Is there a gap in a qutrit chain with the moves 020 ↔ 200 and 102 ↔ 210?

Each site of an infinite chain has the states |0⟩, |1⟩, |2⟩, and H = Σhᵢ, where hᵢ acts on 3 consecutive sites as P₁ + P₂, with orthogonal projectors on
P₁: |020⟩ − 3|200⟩
P₂: |102⟩ − 3|210⟩
Bound Δ, the infimum of the positive spectrum over all finite defects and domain walls between zero-energy states.

All bounds are rounded outwards (lower ones down, upper ones up). The percentage width comes from the printed bounds, as does the percentage after “at least”, which is rounded down.

The moves conserve the counts N(1) and N(2). Up to period 3, the repeating patterns on which no term acts are 0, 1, 2, 01, 12, 001, 011, 012, 022, 112 and 122.

Upper bounds. H maps a finite defect in such patterns only to other shapes and positions of it, and any positive level among these is at least Δ (z is the Bloch phase per step, tried at ±1). A search of hundreds of defects for low levels gave these examples:
- …111 02 111… and …111 210 111… form a closed class, which stays in place. On it 10H = [[1,−3], [−3,9]]. Here there is 1 zero mode, and the next level is 1.
- …111 020 111…, …111 200 111… and …111 2100 111… form a closed class, which stays in place. On it 10H = [[2,−3,−3], [−3,9,0], [−3,0,9]]. Here there is 1 zero mode, and the next level is 9/10.
- …000 2 000… only hops, in steps of 1. On it 10H = 10 − 3z − 3z⁻¹. At z = 1 this is 2/5.
- …0101 2 000… reaches more than 1000 shapes. Keeping 3, 10, 40, 200, 1000 of them, always adding the narrowest neighbour (widths up to 2, 6, 26, 133, 666), and minimizing ⟨H²⟩/⟨H⟩, which ignores zero modes, gives Δ ≤ 0.677, 0.417, 0.396, 0.395, 0.395.

On 4 sites, h₁+h₂ splits the strings on which it acts into connected classes:
0020 0200 2000 (and 1 more with this spectrum): [[1,−3,0], [−3,10,−3], [0,−3,9]]/10, eigenvalues 0, 7/10, 13/10
0102 0210 (and 5 more with this spectrum): [[1,−3], [−3,9]]/10, eigenvalues 0, 1
1020 1200 2100: [[2,−3,−3], [−3,9,0], [−3,0,9]]/10, eigenvalues 0, 9/10, 11/10

On 5 sites, h₁+h₂+h₃ has these classes:
00020 00200 02000 20000 (and 1 more with this spectrum): [[1,−3,0,0], [−3,10,−3,0], [0,−3,10,−3], [0,0,−3,9]]/10, characteristic polynomial x(x − 1)(50x² − 100x + 41), eigenvalues 0, (10 − 3√2)/10, 1, (10 + 3√2)/10
00102 00210 (and 17 more with this spectrum): [[1,−3], [−3,9]]/10, eigenvalues 0, 1
00201 02001 20001 (and 5 more with this spectrum): [[1,−3,0], [−3,10,−3], [0,−3,9]]/10, eigenvalues 0, 7/10, 13/10
01020 01200 02100 (and 3 more with this spectrum): [[2,−3,−3], [−3,9,0], [−3,0,9]]/10, eigenvalues 0, 9/10, 11/10
02020 02200 20020 20200 22000: [[2,−3,−3,0,0], [−3,9,0,0,0], [−3,0,10,−3,0], [0,0,−3,10,−3], [0,0,0,−3,9]]/10, characteristic polynomial x(100x² − 150x + 53)(100x² − 250x + 153), eigenvalues 0, (15 − √13)/20, (15 + √13)/20, (25 − √13)/20, (25 + √13)/20
10020 10200 12000 21000 (and 1 more with this spectrum): [[1,−3,0,0], [−3,11,−3,−3], [0,−3,9,0], [0,−3,0,9]]/10, characteristic polynomial x(10x − 9)(50x² − 105x + 46), eigenvalues 0, (21 − √73)/20, 9/10, (21 + √73)/20

A short certificate, checked exactly, is M = 0.7{h₁,h₂} + 0.3{h₂,h₃} + {h₁,h₃} + ΣᵢΣ_P aᵢ(P) Pᵢ ≥ 0, where h = ΣP:
projector | a₁, a₂, a₃ | 1 − Σa
P₁ | 0.35, 0.15, 0.35 | 0.15
P₂ | 0.5, 0.15, 0.2 | 0.15
The anticommutators have total weight 1 at each distance up to 2, as in H², and farther terms commute and have products ≥ 0. So the translates of M add up to at most H² − 0.15H, and Δ ≥ 0.15.

Lower bounds. Let εₘ be the least nonzero level of m consecutive terms with open ends. Terms more than 2 apart commute, so their products are ≥ 0, and ‖h‖ ≤ 1. Squaring the block and adding its translates, as Knabe did, then gives Δ ≥ (mεₘ − 2²)/(m − 2), which no length below makes positive. More flexibly, a semidefinite program makes Σᵢⱼhᵢhⱼ/(m − |i − j|) − γΣhᵢ/m + Y⊗1 − 1⊗Y ≥ 0 on the block, where Y acts on the excited states of m − 1 terms, within each class of strings that they connect. Over all translates Y cancels and only distant products are missing, so H² ≥ γH and Δ ≥ γ.
m | largest matrix | εₘ ≥ | in the class of | unknowns in Y | γ | seconds
3 | 5 | 0.5697 | 02020 | 15 | 0.199 | 0.1
4 | 9 | 0.5106 | 100020 | 82 | 0.275 | 0.4
5 | 14 | 0.4521 | 0202020 | 396 | 0.299 | 1
6 | 28 | 0.4319 | 00202020 | 1775 | 0.309 | 9.9

What mattered at m = 6. Each version of that inequality is limited by a worst block state (uncertified), whose products at distance 0, 1, … add up to about the best γ, in units of its energy. With Y = 0 it has 4, 20, 9, 41, 5, 21% of its energy on successive terms, whereas Y forces equal shares.
version | % of its energy in the leading parts of h | products by distance | γ
Y = 0 | P₁: 100 | 1.000, −0.274, −0.509, 0.002, 0.004, 0.0001 | 0.223
no products beyond distance 2 | P₁: 100 | 1.000, −0.200, −0.535 | 0.264
full | P₁: 100 | 1.000, −0.220, −0.479, 0.003, 0.006, 0.0002 | 0.309

So 0.309 ≤ Δ ≤ 0.395, a width of 22% of the upper bound. The level ε₆ exceeds Δ by at least 9.3%.